Quadrupole sum rules for the m = 1 state of planar hydrogen, and the bounds that they give

In atomic units and the continuum, H = −½∇² − 1/r in the plane, and ψ is its nodeless state with m = 1, of energy E = −2/9. The operator W = (x + iy)² raises its angular momentum by 2. Let w be the weights of the normalized Wψ on the levels of H, continuum included, and ω their energies above E, in units of 2|E|. From the sums t_k = Σw/ωᵏ, bound the weight w₁ of the lowest line; and J = Σwω/(ω² + ν²), this channel's part of the response at the imaginary frequency iν with ν = 2. Bounds are rounded outwards. Widths are taken from the printed bounds; other table entries, intermediate steps and diagnostics use unrounded values.

With s = 2r/3, the reduced radial function of Wψ is g = s^(7/2) e⁻ˢ, with the moments ⟨s⁻²⟩ = 2/21, ⟨s⁻¹⟩ = 2/7, ⟨s⟩ = 4, ⟨s²⟩ = 18 and ⟨s³⟩ = 90. In its channel, K = (H − E)/(2|E|) acts as K sʲg = [(j + 2)sʲ⁻¹ − ½j(j + 6)sʲ⁻²]g. Its lowest levels are ω₁ = ½(1 − (3/7)²) = 20/49 and ω₂ = ½(1 − (1/3)²) = 4/9, and the continuum starts at ½. Since Kg = 2g/s, t₋₁ = 4/7 and t₋₂ = 8/21.

Inverse powers stay polynomial (Dalgarno–Lewis). Matching from the top power down gives K⁻¹g = (7/12 + s/3)g, K⁻²g = (35/48 + 5s/12 + s²/12)g and K⁻³g = (1127/960 + 161s/240 + 77s²/480 + s³/60)g. So t₁ = 7/12 + 4/3 = 23/12, t₂ = ‖K⁻¹g‖²/‖g‖² = 49/144 + 14/9 + 2 = 187/48, and likewise t₃ = 1583/192, t₄ = 13795/768 and t₅ = 614203/15360. All sums to t₁₈ take 26 ms in exact arithmetic. They are moments in u = 1/ω, which lies between 0 and 49/20. Gauss's rule with k free nodes matches 2k moments, and Radau's, with one more node fixed, matches 2k + 1. If a function's next derivative keeps one sign, so does the error of either.

Under the weights w, u has mean 23/12 and variance 187/48 − (23/12)² = 2/9. Cantelli's inequality limits the line at u₁ = 49/20 to w₁ ≤ (2/9)/(2/9 + (8/15)²) = 25/57 ≈ 0.4386. Every other state has u ≤ u₂ = 9/4, where u(u − u₂) ≤ 0. So w₁ ≥ (t₂ − u₂t₁)/(u₁(u₁ − u₂)) = (−5/12)/(49/100) = −125/147 ≈ −0.8504, which says nothing. Higher rungs use the best p(u)² of degree 2k from above, and u(u − u₂)p(u)² from below.
k | last sum used | lower | upper | width/w₁
1 | t₂ | 0 | 0.439 | 177%
2 | t₄ | 0.098 | 0.313 | 87%
3 | t₆ | 0.217 | 0.271 | 22%
4 | t₈ | 0.240 | 0.256 | 6.5%
5 | t₁₀ | 0.2461 | 0.2505 | 1.8%
6 | t₁₂ | 0.2474 | 0.2487 | 0.52%
The closed-form spectrum gives w₁ = 0.247876 to six digits (uncertified).

J is the integral of v/(1 + 4v) over v = u², with weights wω whose moments are t₋₁, t₁, t₃, …; these rules are its Padé approximants. The mean is t₁/t₋₁ = 161/48, and the function is concave, so J ≤ (23/12)/(1 + 161/12) = 23/173 ≈ 0.1330. The odd derivatives are positive, so a node at v = 0 gives a lower bound, with no use of the gap. The other node is t₃/t₁ = 1583/368, so J ≥ (23/12)/(1 + 1583/92) = 529/5025 ≈ 0.105. This holds although the power series in ν diverges beyond ω₁ = 20/49.
k | last sum used | Radau | Gauss | width/J
1 | t₃ | 0.105 | 0.133 | 22%
2 | t₇ | 0.1219 | 0.1299 | 6.3%
3 | t₁₁ | 0.1259 | 0.1287 | 2.2%
4 | t₁₅ | 0.12719 | 0.12815 | 0.75%
The closed-form spectrum gives J = 0.127805 to six digits (uncertified).